A copper complex with 19 nuclei, in a field

An electron spin 1/2 has H = 200 Sᶻ + Σ A S·I (model values, MHz) with 2 × ³⁵Cl (I = 3/2, A = 30), 4 × ¹H (I = 1/2, A = 15), 4 × ³¹P (I = 1/2, A = 10), 8 × ³¹P (I = 1/2, A = 5) and 1 × ⁶³Cu (I = 3/2, A = −50). Bound the lowest energy E at M = Sᶻ + Σ Iᶻ = −9, 0 and 4.

Bounds are rounded outwards (lower ones down, upper ones up), and the pieces' minima and the coefficients in Hψ/ψ are rounded down. Gains and percentages come from the printed bounds.

A star of bonds has no sign problem, so by Perron–Frobenius each group's total spin K is maximal in the lowest state, K = (3, 2, 2, 4, 3/2). Give each a piece A S·K + βSᶻ − μm, with m = Sᶻ + Kᶻ. These sum to H − μM if Σβ = 200 + 4μ, and then E ≥ μM + the sum of their minima. Their lower Breit–Rabi levels are −A/4 − μm − ½√(A²(K+½)² + 2Aβm + β²), or AK/2 ± β/2 − μm in the stretched states m = ±(K+½). With μ = 0, β = (101, 50, 33, 16, 0) gives E ≥ −102.863 − 42.981 − 28.500 − 19.432 − 37.500 = −231.276 at every M.

Barta's bound is E ≥ min Hψ/ψ for any ψ > 0, with the off-diagonal elements made negative. View a group as 2K qubits with n up, and take ψ = Π zⁿ. To the diagonal energy, flip-flops add −Σ|A|z(2K − n)/2 with the electron up, and −Σ|A|n/(2z) with it down.

M = −9. The basis state Sᶻ = −1/2, Kᶻ = (1, −2, −2, −4, −3/2) gives E ≤ −(200 + 30×1 − 15×2 − 10×2 − 5×4 + 50×3/2)/2 = −117.5. With μ = −12.8 the minima are:
  A = 30, β = 108, at m = −3/2: −7.5 − 19.2 − ½√(105² − 9720 + 108²) ≥ −83.641
  A = 15, β = 47, at m = −3/2: −3.75 − 19.2 − ½√(37.5² − 2115 + 47²) ≥ −42.317
  A = 10, β = 20, at m = −3/2: −2.5 − 19.2 − ½√(25² − 600 + 20²) ≥ −32.008
  A = 5, β = 12, at m = −7/2: −1.25 − 44.8 − ½√(22.5² − 420 + 12²) ≥ −53.637
  A = −50, β = −38.2, at m = −1: 12.5 − 12.8 − ½√(100² − 3820 + 38.2²) ≥ −44.002
So E ≥ −83.641 − 42.317 − 32.008 − 53.637 − 44.002 + 115.2 = −140.405. With z = (1.38, 0.408, 0.24, 0.107, 1), Hψ/ψ is at least:
  electron up, Σn = 3: −160.88 + 35.7n₁ + 10.56n₂ + 6.2n₃ + 2.767n₄, least at (0, 0, 0, 0, 3): −160.88
  electron down, Σn = 4: −57.5 − 25.87n₁ − 25.883n₂ − 25.834n₃ − 25.865n₄, least at (0, 4, 0, 0, 0): −161.032
So E ≥ −161.032 by Barta. Diagonalizing 104 states certifies [−135.8584, −135.8583], with ⟨Kᶻ⟩ ≈ (0.27, −1.67, −1.90, −3.96, −1.35).

M = 0. The basis state Sᶻ = −1/2, Kᶻ = (3, 2, 1, −4, −3/2) gives E ≤ −(200 + 30×3 + 15×2 + 10×1 − 5×4 + 50×3/2)/2 = −192.5. With μ = −4.5 the minima are:
  A = 30, β = 69, at m = 5/2: −7.5 + 11.25 − ½√(105² + 10350 + 69²) ≥ −77.084
  A = 15, β = 38, at m = 3/2: −3.75 + 6.75 − ½√(37.5² + 1710 + 38²) ≥ −30.765
  A = 10, β = 51, at m = 1/2: −2.5 + 2.25 − ½√(25² + 510 + 51²) ≥ −30.812
  A = 5, β = 40, at m = −7/2: −1.25 − 15.75 − ½√(22.5² − 1400 + 40²) ≥ −30.288
  A = −50, β = −16, at m = −1: 12.5 − 4.5 − ½√(100² − 1600 + 16²) ≥ −38.519
So E ≥ −77.084 − 30.765 − 30.812 − 30.288 − 38.519 = −207.468. With z = (2, 2, 2, 1, 1), Hψ/ψ is at least:
  electron up, Σn = 12: −317.5 + 45n₁ + 22.5n₂ + 15n₃ + 5n₄, least at (0, 0, 1, 8, 3): −262.5
  electron down, Σn = 13: −57.5 − 22.5n₁ − 11.25n₂ − 7.5n₃ − 5n₄, least at (6, 4, 3, 0, 0): −260
So E ≥ −262.5 by Barta. Diagonalizing 1192 states certifies [−198.600, −198.599], with ⟨Kᶻ⟩ ≈ (2.88, 1.85, 1.08, −3.87, −1.46).

M = 4. The basis state Sᶻ = −1/2, Kᶻ = (3, 2, 2, −1, −3/2) gives E ≤ −(200 + 30×3 + 15×2 + 10×2 − 5×1 + 50×3/2)/2 = −205. With μ = −2.5 the minima are:
  A = 30, β = 81, at m = 5/2: −7.5 + 6.25 − ½√(105² + 12150 + 81²) ≥ −87.471
  A = 15, β = 41, at m = 3/2: −3.75 + 3.75 − ½√(37.5² + 1845 + 41²) ≥ −35.115
  A = 10, β = 27, at m = 3/2: −2.5 + 3.75 − ½√(25² + 810 + 27²) ≥ −22.010
  A = 5, β = 50, at m = −3/2: −1.25 − 3.75 − ½√(22.5² − 750 + 50²) ≥ −28.750
  A = −50, β = −9, at m = −2 (stretched): −37.5 + 4.5 − 5 ≥ −38.000
So E ≥ −87.471 − 35.115 − 22.010 − 28.750 − 38.000 − 10 = −221.346. With z = (2.37, 3.26, 5.39, 11.8, 1), Hψ/ψ is at least:
  electron up, Σn = 16: −672.4 + 50.55n₁ + 31.95n₂ + 31.95n₃ + 32n₄, least at (0, 4, 4, 5, 3): −256.8
  electron down, Σn = 17: −57.5 − 21.33n₁ − 9.801n₂ − 5.928n₃ − 2.712n₄, least at (6, 4, 4, 3, 0): −256.532
So E ≥ −256.8 by Barta. Diagonalizing 785 states certifies [−210.597, −210.596], with ⟨Kᶻ⟩ ≈ (2.93, 1.95, 1.92, −0.86, −1.46).

Each bound's distance from the upper end of E's enclosure, relative to that end's gain below the basis state. The last two bounds optimize a log ψ that is quadratic in the n's:
M | gain | pieces | Barta | quadratic, lower | quadratic, upper
−9 | 18.3583 | 25% | 137% | −135.99 (0.72%) | −135.8559 (0.013%)
0 | 6.099 | 145% | 1048% | −201.50 (48%) | −198.526 (1.2%)
4 | 5.596 | 192% | 826% | −213.63 (54%) | −210.547 (0.88%)